The Hartree–Fock weight in H₂SiS, from energy moments

H₂SiS is planar (yz), with Si–S in that order along the twofold axis z. It has Si–H = 1.49 Å, Si–S = 1.96 Å and ∠HSiS = 125°. Ĥ is the Coulomb Hamiltonian of 10 electrons (22 more are frozen) in 9 orbitals: 8a₁² 3b₂² 9a₁² 3b₁² 4b₂² of Hartree–Fock (RHF) in cc-pVDZ, and the 4 virtual combinations closest to the STO-3G space. Its rounded integrals define a finite-basis problem, not the continuum one. Energies are in mEh, with totals counted from E(RHF) = −687.626 Eh. The Fock levels are 8a₁ −692 (46% on Si), 3b₂ −531 (58% on H), 9a₁ −464 (65% on S), 3b₁ −373 (75% on S), 4b₂ −357 (90% on S), 4b₁ 130 (75% on Si), 10a₁ 290 (43% on Si), 5b₂ 467 (61% on Si) and 11a₁ 516 (61% on Si). Percentages are uncertified weights of orbitals on sets of like atoms and, below, of vectors in excitations i → a of the RHF determinant (only the largest are listed).

ψ is the lowest of 1408 ¹A₁ states (in C₂v), with energy E₀. Bound w = |⟨Φ|ψ⟩|², for the RHF determinant Φ, from its Lanczos coefficients a_k (diagonal) and b_k, which encode its energy moments, and a sharp floor under the second level. Bounds are rounded outwards. Widths are taken from the printed bounds; other table entries, intermediate steps and diagnostics use unrounded values.

As exceptions, (V/D)², the share of the variance and the share of the slack come from the printed numbers.

The second ¹A₁ level (82% 3b₁ → 4b₁), rounded down, is β = 215. A verified Cholesky factorization of Ĥ − β plus a rank-one term proves that only ψ lies below it (this step needs the whole matrix, and is not timed below). So w is Φ's whole weight below 215. These are the heaviest excitations in ψ, each with the norm V and mean energy D of its part of ĤΦ, and the first-order weight (V/D)² (all uncertified):
excitation | coupling V | energy D | (V/D)² | weight in ψ
3b₁² → 4b₁² | 75 | 640 | 0.014 | 0.011
9a₁ 3b₁ → 4b₁ 10a₁ | 79 | 935 | 0.0071 | 0.0060
8a₁ 3b₂ → 10a₁ 5b₂ | 88 | 1591 | 0.0031 | 0.0044
9a₁ 3b₁ → 4b₁ 11a₁ | 73 | 1171 | 0.0039 | 0.0034
3b₁ → 4b₁ | 0 | – | 0 | 0.0033

Their V² make up 36% of the variance, b₁² = 263.35². With a₁ = 0, Cantelli's inequality gives w ≥ 215²/(215² + 263.35²) ≈ 0.399. Next, a₂ = 1302.99, so the Ritz values are 651.495 ∓ √(651.495² + 263.35²) = −51.21 and 1354.20. As E₀ is below the first, averaging (Ĥ − 1354.20)² in Φ gives w ≤ (263.35² + 1354.20²)/1405.41² ≈ 0.964 (Gauss). For the other side, the pivots of the Lanczos matrix minus β start from d₁ = −215, with d₂ = 1302.99 − 215 + 263.35²/215 = 1410.6. Closing the chain with a* = β + b₂²/d₂ = 215 + 546.15²/1410.6 = 426.5 makes β an eigenvalue, with the levels −86, 215 and 1600.4 (Gauss–Radau) and the lowest eigenvector (1, −0.3264, 0.3479). No spectrum with these moments has less weight below β (Chebyshev–Markov–Stieltjes), so w ≥ 1/(1 + 0.3264² + 0.3479²) ≈ 0.814.

Repeating this for 10 steps (8 ms to find a_k and b_k), the lowest levels also enclose E₀ (Lehmann, Ritz). The last column uses the uncertified w = 0.94317:
k | a_k | b_k | d_k | a* | E₀ ≥ | E₀ ≤ | w ≥ | w ≤ | width/(1 − w)
1 | 0 | 263 | −215 | −108 | −322.6 | 0 | 0.399 | 1 | 11
2 | 1303 | 546 | 1411 | 426 | −86.0 | −51.2 | 0.814 | 0.964 | 2.6
3 | 2234 | 1091 | 1807 | 873 | −64.4 | −56.4 | 0.909 | 0.954 | 0.79
4 | 2761 | 1521 | 1887 | 1441 | −60.6 | −57.7 | 0.931 | 0.950 | 0.33
5 | 3347 | 1686 | 1907 | 1705 | −59.5 | −58.3 | 0.9384 | 0.9476 | 0.16
6 | 3683 | 1909 | 1978 | 2058 | −59.13 | −58.57 | 0.9412 | 0.9461 | 0.086
7 | 3961 | 1929 | 1903 | 2170 | −58.99 | −58.71 | 0.9424 | 0.9451 | 0.048
8 | 3589 | 1678 | 1419 | 2199 | −58.94 | −58.81 | 0.9428 | 0.9443 | 0.026
9 | 3821 | 2027 | 1622 | 2748 | −58.920 | −58.860 | 0.94306 | 0.94382 | 0.013
10 | 4097 | 1821 | 1348 | 2674 | −58.915 | −58.888 | 0.94313 | 0.94349 | 0.0063

At k = 3, 76% of the slack is in the lower bound, whose spectrum puts 0.055 at 215. The true second level has 0.0065, and the heaviest excited levels have 0.0065 at 215 (82% 3b₁ → 4b₁), 0.0038 at 953 (13% 3b₂ 4b₂ → 10a₁ 11a₁) and 0.0027 at 1083 (10% 9a₁ 4b₂ → 10a₁ 5b₂), uncertified. Lowering β to 78 or −4 would leave w ≥ 0.817 or 0.473. Knowing E₀ = −58.91 would give Eckart's w ≥ 215/273.91 ≈ 0.784, and Gordon's w ≤ 1/(1 + (58.91/263.35)²) ≈ 0.953, and then [0.926, 0.948] at k = 2, [0.9393, 0.9453] at k = 3 and [0.9418, 0.9443] at k = 4.

Varying Si–S, with new orbitals each time:
Si–S | b₁ | a₂ | b₂ | β | w ≥ (Cantelli) | w at k = 2 | w later | heaviest excitation
1.70 Å | 255 | 1399 | 548 | 302 | 0.583 | [0.886, 0.970] | [0.9550, 0.9587] at k = 5 | 0.82% 3b₁² → 4b₁²
1.96 Å | 263 | 1303 | 546 | 215 | 0.399 | [0.814, 0.964] | [0.9412, 0.9461] at k = 6 | 1.1% 3b₁² → 4b₁²
2.30 Å | 268 | 1174 | 535 | 119 | 0.164 | [0.649, 0.955] | [0.9069, 0.9107] at k = 9 | 1.9% 9a₁ 3b₁ → 4b₁ 10a₁
2.60 Å | 250 | 1102 | 511 | 55 | 0.046 | [0.454, 0.956] | [0.8343, 0.8384] at k = 11 | 5.3% 3b₁ → 4b₁
3.10 Å | 217 | 1162 | 449 | 0 | none | [0.166, 0.969] | [0.7998, 0.8035] at k = 17 | 8.0% 9a₁ 3b₁ → 10a₁ 4b₁

So w falls at each step from 1.70 Å to 3.10 Å.